Rotational levels of ³¹P³⁵Cl up to J = 80

For the ³Σ⁻ state of ³¹P³⁵Cl, with electron spin ignored, let ρ = r/(2.031 Å) > 0 be the scaled bond length and z = 1 − 1/ρ. At rotational quantum number J, in cm⁻¹,

H_J = 0.2488(−d²/dρ² + J(J + 1)/ρ²) + V, V = 300300z² − 354000z³ − 180000z⁴ − 607000z⁵ + 11000000z⁶.

The constant B = 0.2488 belongs to the reduced mass 16.425 u. V was fitted to CCSD(T)/def2-TZVPP energies from 1.81 to 2.38 Å (rms error 2 cm⁻¹ about its unrounded minimum) and made to keep a single well outside that range; the rounded numbers define H_J.

Bound the lowest eigenvalue E(J) for J ≤ 80, and the rotational constant B₀ = 0.2488⟨1/ρ²⟩ of the J = 0 state. All claims are about this model, not about experiment.

Bounds, including the coefficients of linear ones, the range of B₀'s percentage change and any figure marked "at least", are rounded outwards (lower ones down, upper ones up). Gaps and percentages come from the printed numbers.

By Sturm's theorem V ≥ 232750z² for all z < 1. The right side is Kratzer's potential, 232750/ρ² − 465500/ρ + 232750. Its 1/ρ² term joins the centrifugal one, leaving a Coulomb problem at any J. With g = 232750/0.2488 = 935490.354 and n = ½ + √(g + (J + ½)²),

E(J) ≥ 232750·(1 − g/n²).

At J = 0, n = 967.707632 and E ≥ 240.5; at J = 80, n = 971.051701 and E ≥ 1839.1. The curve 233000(z − 0.0004)² − 1, also under V and with its own g = 936495.177, gives a lower bound β on the next level when n is raised by 1.

Trial functions ρ^p exp(−bρ) have rational moments. For J = 0 take p = 1097.9 and b = 1096, so that (2195.8 − k)⟨zᵏ⁺¹⟩ = (3.8 − 2k)⟨zᵏ⟩ + k⟨zᵏ⁻¹⟩ and ⟨z⟩ = 0.00173, ⟨z²⟩ = 0.000457042, ⟨z³⟩ = 1.54×10⁻⁶, ⟨z⁴⟩ = 6.24×10⁻⁷, ⟨z⁵⟩ = 1.61×10⁻⁹ and ⟨z⁶⟩ = 1.42×10⁻⁹. The kinetic energy is 0.2488·1096²/2194.8 = 136.168 and ⟨V⟩ = 137.250 − 0.544 − 0.112 − 0.001 + 0.016. The sum ε, rounded up below, is an upper bound, and with the variance σ² Temple's lower bound is ε − σ²/(β − ε).

J | Kratzer's bound | p | b | ε | σ² | β | Temple's bound
0 | 240.5 | 1097.9 | 1096 | 272.78 | 72.2 | 719.1 | 272.61
20 | 344.8 | 1097.3 | 1095 | 376.93 | 72.3 | 823 | 376.76
40 | 647.2 | 1095.4 | 1092 | 679.04 | 72.5 | 1124.2 | 678.87
60 | 1146.1 | 1093.2 | 1088 | 1177.91 | 72.4 | 1621.2 | 1177.73
80 | 1839.1 | 1089.8 | 1082 | 1871.52 | 72.6 | 2311.5 | 1871.34

At J = 80 the gap between the bounds, relative to the rotational energy 1599, is 2.0% with Kratzer's curve (200 ms) and 0.011% with Temple's (80 ms, given β). Mixing in the powers ρ^(p−2) to ρ^(p+2) gives [1871.467467, 1871.467536], or 4.3×10⁻⁶% (4 ms, given β, p and b), and with ρ^(p−4) to ρ^(p+4) the gap is 6.3×10⁻⁸% (6 ms). Those nine functions give 272.732540 ≤ E(0) ≤ 272.732541, 376.880288 ≤ E(20) ≤ 376.880289, 678.991513 ≤ E(40) ≤ 678.991514, 1177.856074 ≤ E(60) ≤ 1177.856075 and 1871.467526 ≤ E(80) ≤ 1871.467527.

H_J is linear in λ = J(J + 1), so E is a minimum of linear functions and concave in λ. It lies above the chord from λ = 0 to 6480, and below the line given by the J = 0 trial function, whose ⟨1/ρ²⟩ is 2192²/(2195.8·2194.8). For all 81 values of J at once,

272.732 + 0.246718λ ≤ E(J) ≤ 272.78 + 0.248053λ.

At J = 40 (λ = 1640) this reads 677.34952 ≤ E ≤ 679.58692. The chord loses 1.6 there, against 32 for Kratzer's curve.

B₀ is the slope at λ = 0, so it lies between the slopes of the chords on either side. The operator is just as well defined for the unphysical λ = ±¼. Thirteen functions give E ≥ 272.670526108 at λ = −¼, E ≤ 272.732540506 at 0 and E ≥ 272.794554877 at ¼, so 0.24805748 ≤ B₀ ≤ 0.24805760. Zero-point motion thus changes the rotational constant of ³¹P³⁵Cl by −0.2985% to −0.2983%. Dunham's first-order estimate, with ω = 2√(0.2488·300300) and a₁ = −354000/300300 − 2, is B + 3B²(1 + a₁)/ω = 0.24805987, too high by at least 2.2×10⁻⁶.

Concavity also makes the rigid rotor E(0) + B₀λ an upper bound. Its certified excess, beside the usual centrifugal estimate (0.2488²/300300)λ², is:

J | excess | estimate
20 | [0.036392, 0.036445] | 0.0363617
40 | [0.55529, 0.55550] | 0.554413
60 | [2.76684, 2.76729] | 2.76126
80 | [8.67748, 8.67827] | 8.6556

At J = 80 the estimate is too low by at least 0.021.

Gaps and ratios use the printed bounds unless stated. Intermediate decimals and uncertified values are each rounded from full precision.